The transverse-field Ising model on a 10-site fragment of the body-centred cubic lattice, at Γ = 1

With Pauli matrices on 10 sites, H = C − Γ Σ Xᵢ and C = Σ J ZᵢZⱼ over 11 bonds:
J = 2 on 2–6, 4–9, 6–10
J = 1 on 2–7, 3–7, 7–10
J = −1 on 1–4, 1–5, 4–7, 4–8, 5–9
Bound the lowest energy E₀.

Bounds are rounded outwards (lower ones down, upper ones up), and the values g(b) are rounded down before they are summed. Errors come from the printed bounds.

C is least, −12, in 6 configurations, such as {1,4,6,7,8} down, which frustrates 1–5. So −12 − 10×1 = −22 ≤ E₀ ≤ −12. Give each site half of its bonds' energy, of size at most ½Σ|J|. Xᵢ anticommutes with that, so E₀ ≥ −2×√(1² + 0.5²) − 2×√(1² + 1²) − 3×√(1² + 1.5²) − 2×√(1² + 2²) − √(1² + 2.5²) ≥ −17.638.

No off-diagonal element is positive, so E₀ ≥ min Hψ/ψ over configurations, for any ψ > 0 (Barta). Take ψ = r^(C/2) with r = 0.692. If flipping site i raises C by 2bᵢ, then Hψ/ψ = Σ g(bᵢ) with g(b) = −b/2 − 0.692ᵇ, which is at least −2.659 at b = 5, −2.23 at 4, −1.832 at 3, −1.479 at 2, −1.192 at 1, −1 at 0, −0.946 at −1, −1.089 at −2, −1.518 at −3, −2.361 at −4, −3.802 at −5. The worst configuration at each value of C:
C | configurations | down spins of the worst | Hψ/ψ
−12 | 6 | {1,4,6,7,8} | g(5) + 2g(4) + 3g(3) + 2g(1) + 2g(0) ≥ −16.999
−10 | 20 | {1,3,4,6,7,8} | g(5) + g(4) + 3g(3) + g(2) + g(1) + 2g(0) + g(−1) ≥ −16.002
−8 | 32 | {4…8} | 2g(4) + 3g(3) + 3g(1) + 2g(−2) ≥ −15.71
−6 | 68 | {1,4,6,7,8,9} | 2g(4) + 2g(3) + 3g(1) + g(0) + g(−2) + g(−3) ≥ −15.307
−4 | 138 | {1,4,7,8} | g(5) + g(4) + g(3) + 2g(1) + 2g(0) + 2g(−1) + g(−4) ≥ −15.358
−2 | 168 | {1,5,6,7,8} | g(4) + 2g(3) + g(2) + g(1) + 2g(0) + g(−1) + g(−3) + g(−5) ≥ −16.831
0 | 160 | {1,3,5,6,7,8} | g(4) + 2g(3) + 3g(0) + 2g(−1) + g(−3) + g(−5) ≥ −16.106
2 | 168 | {3,4,6,9} | g(4) + 3g(1) + 2g(0) + g(−1) + g(−2) + g(−3) + g(−5) ≥ −15.161
4 | 138 | {4,6,9} | g(4) + 2g(1) + 2g(0) + 2g(−1) + g(−3) + g(−4) + g(−5) ≥ −16.187
6 | 68 | {1,5,7,8} | g(2) + g(1) + 2g(0) + 3g(−1) + g(−3) + g(−4) + g(−5) ≥ −15.19
8 | 32 | {1,4,5,9} | 2g(2) + 3g(−1) + 3g(−3) + 2g(−4) ≥ −15.072
10 | 20 | {3,4,9} | g(1) + 2g(0) + g(−1) + g(−2) + 3g(−3) + g(−4) + g(−5) ≥ −15.944
12 | 6 | {4,9} | 2g(0) + 2g(−1) + 3g(−3) + 2g(−4) + g(−5) ≥ −16.97
So Barta's bound is E₀ ≥ −16.999.

The eigenvector certifies −15.45233 ≤ E₀ ≤ −15.45232. It has mean X ≈ 0.54, and weight ≈ 0.55 on the 6 minima of C. Optimized Barta and Rayleigh bounds, with sizes counted after symmetry, and errors from that upper end relative to the 3.45232 that it gains below −12:
  log ψ ∝ C (1 parameter): −16.994 (45%) and −14.976 (14%)
  a weight per bond (9 parameters): −16.651 (35%) and −15.151 (8.7%)
  + ZᵢZⱼ at distance 2 (21 parameters, 0.2 s): −15.817 (11%) and −15.363 (2.6%)
  + all ZᵢZⱼ (37 parameters): −15.716 (7.6%) and −15.410 (1.2%)
  + any function of each bᵢ (42 parameters, 0.2 s): −15.586 (3.9%) and −15.428 (0.70%)
Minimizing ⟨H⟩ subject only to ⟨O†O⟩ ≥ 0 needs no enumeration. It gives −15.837 (11%; 120 moments) with O spanned by 1 and single Paulis, −15.837 (11%; 208 moments) with bond ZZ too and −15.482 (0.86%; 957 moments, 0.4 s) with all bond strings.

The two simple lower bounds at other fields, each retuned, with wC shared out among the sites and the rest bounded by C's minimum:
Γ | w | anticommutation ≥ | r | Barta ≥ | E₀ ≤
0.25 | 0.3 | −13.40 | 0.51 | −12.90 | −12.48
3 | 1 | −33.59 | 0.8544 | −33.31 | −31.71
10 | 1 | −101.17 | 0.9515 | −101.07 | −100.50